Glauber dynamics of the Blume–Capel model on the diamond chain

Every site of the diamond chain (each hub site has 4 slanted bonds; each side site has 2 slanted bonds and 1 vertical bond) has a spin +, 0 or −. A configuration's weight has a factor 3/2 per bond that is ++ or −− (its inverse if +−) and 2 per nonzero spin. At rate 1 each site is redrawn given the rest. Bound the generator's least nonzero decay rate Δ, for all large periodic systems whose length is a multiple of 6 cells.

All bounds and ranges are rounded outwards (lower limits down, upper ones up). The percentage width comes from the printed bounds.

Dobrushin's bound. A one-site difference between two coupled copies heals at rate 1. It spreads to a neighbour no faster than its influence, the total variation by which it changes that neighbour's law. So Δ ≥ 1 − Σ influence. Throughout, outside neighbours are treated as independent, even if shared or adjacent, which only adds cases. A site's law, as one neighbour (the partner) changes, with one row for each value of its odds, up to symmetry:
other neighbours | odds +:0:− without the partner | odds if the partner is +, 0, − | influence (decimals rounded up)
hub site, slanted bond:
slanted +0− | 2:1:2 | 9:3:4, 2:1:2, 4:3:9 | 5/16
slanted ++− | 9:3:4 | 81:18:16, 9:3:4, 2:1:2 | 7/23
slanted ++0 | 81:18:16 | 729:108:64, 81:18:16, 9:3:4 | 0.2467
slanted +++ | 729:108:64 | 6561:648:256, 729:108:64, 81:18:16 | 0.1746
side site, slanted bond:
slanted +, vertical − | 2:1:2 | 9:3:4, 2:1:2, 4:3:9 | 5/16
slanted +, vertical 0 | 9:3:4 | 81:18:16, 9:3:4, 2:1:2 | 7/23
slanted +, vertical + | 81:18:16 | 729:108:64, 81:18:16, 9:3:4 | 0.2467
side site, vertical bond:
slanted +− | 2:1:2 | 9:3:4, 2:1:2, 4:3:9 | 5/16
slanted +0 | 9:3:4 | 81:18:16, 9:3:4, 2:1:2 | 7/23
slanted ++ | 81:18:16 | 729:108:64, 81:18:16, 9:3:4 | 0.2467
Here weighting hub and side sites 6:5 multiplies each term by the neighbour's weight over the site's, and 1 − max((10/3)·5/16, (12/5)·5/16 + 1·5/16) is −1/16, so it fails.

Pairs. Minus the generator is a sum H of projectors hₓ = 1 − (conditional average over site x), which commute unless adjacent, so H² ≥ H + Σ{h,h′} over bonds. Also {h,h′} ≥ −c(th + h′/t) for any t > 0, with c the two sites' maximal correlation given the rest. The largest distinct values:
bond | their odds without each other | joint weights | c²
slanted | 2:1:2, 2:1:2 | [[18,6,8], [6,3,6], [8,6,18]] | 25/256
vertical | 2:1:2, 2:1:2 | [[18,6,8], [6,3,6], [8,6,18]] | 25/256
So the largest c on each bond equals the largest influence, and this gains nothing on Dobrushin.

The coefficient of h may depend on the other sites, which h leaves alone. An exact check shows {h,h′} + ah + a′h′ ≥ 0 with these a, listed by the site's odds without its partner, for partner +, 0, −:
hub site, slanted bond: 729:108:64 → 0.236, 0.371, 0.071; 81:18:16 → 0.191, 0.181, 0.187; 9:3:4 → 0.291, 0.192, 0.236; 2:1:2 → 0.282, 0.236, 0.282; 4:3:9 → 0.236, 0.192, 0.291; 16:18:81 → 0.187, 0.181, 0.191; 64:108:729 → 0.071, 0.371, 0.236
side site, slanted bond: 81:18:16 → 0.329, 0.228, 0.253; 9:3:4 → 0.371, 0.309, 0.338; 2:1:2 → 0.365, 0.338, 0.365; 4:3:9 → 0.338, 0.309, 0.371; 16:18:81 → 0.253, 0.228, 0.329
side site, vertical bond: 81:18:16 → 0.286, 0.202, 0.213; 9:3:4 → 0.345, 0.269, 0.268; 16:18:81 → 0.213, 0.202, 0.286; 2:1:2 → 0.325, 0.268, 0.325; 4:3:9 → 0.268, 0.269, 0.345
Over its bonds, a site's a add up, in some of the tightest cases, to 0.187 + 0.192 + 2·0.282 = 0.943 amid slanted ++0− (hub); 2·0.236 + 2·0.236 = 0.944 amid slanted ++−− (hub); 2·0.282 + 0.192 + 0.187 = 0.943 amid slanted +0−− (hub); 0.338 + 0.338 + 0.268 = 0.944 amid slanted +0, vertical − (side); 0.253 + 0.365 + 0.325 = 0.943 amid slanted +−, vertical + (side); 0.338 + 0.338 + 0.268 = 0.944 amid slanted +−, vertical 0 (side); 0.365 + 0.253 + 0.325 = 0.943 amid slanted +−, vertical − (side). The largest possible sum is 0.944, so Δ ≥ 0.056.

Clusters. A semidefinite program shares the products in H² among the bonds and the connected sets of k sites, so that each set's Σb{h,h′} + Σah is ≥ 0 for every boundary. Then Δ ≥ 1 − Σa, summed over the sets that contain a site.
k | shapes | boundary cases | Δ ≥ (each a constant) | Δ ≥ (each a depends on the neighbours) | unknowns in the latter | seconds
2 | 2 | 50 | fails (≈ −0.054) | 0.0580 | 51 | 0.07
3 | 3 | 239 | 0.0339 | 0.118 | 198 | 5
Without the positive products of non-neighbours, k = 3 gives 0.116.

Upper bound. Δ ≤ ⟨H²⟩/⟨H⟩ for any test function. Take Σεₓuₓ, with u = 1, 0, −1 on +, 0, − and ε of one sign, of size 4:3 on hub and side sites. With dₓ = hₓuₓ, the ratio is 1 + 2Σ_bonds Re(ε*ε′)⟨dd′⟩/Σ_sites |ε|²⟨d²⟩. Each average lies between its extremes over all boundary conditions of a surrounding patch:
patch | ⟨d²⟩ hub | ⟨d²⟩ side | ⟨dd′⟩ slanted | ⟨dd′⟩ vertical | Δ ≤
6 sites (0.03 s) | 0.467 to 0.536 | 0.52 to 0.568 | −0.134 to −0.116 | −0.156 to −0.134 | 0.280
10 sites (0.05 s) | 0.494 to 0.509 | 0.541 to 0.549 | −0.127 to −0.124 | −0.147 to −0.143 | 0.197
12 sites (0.3 s) | 0.499 to 0.504 | 0.543 to 0.547 | −0.127 to −0.125 | −0.146 to −0.144 | 0.186
Per cell, the last is 1 + (−96·0.125 − 18·0.144)/(16·0.504 + 18·0.547). So 0.118 ≤ Δ ≤ 0.186, a width of 37% of the upper bound.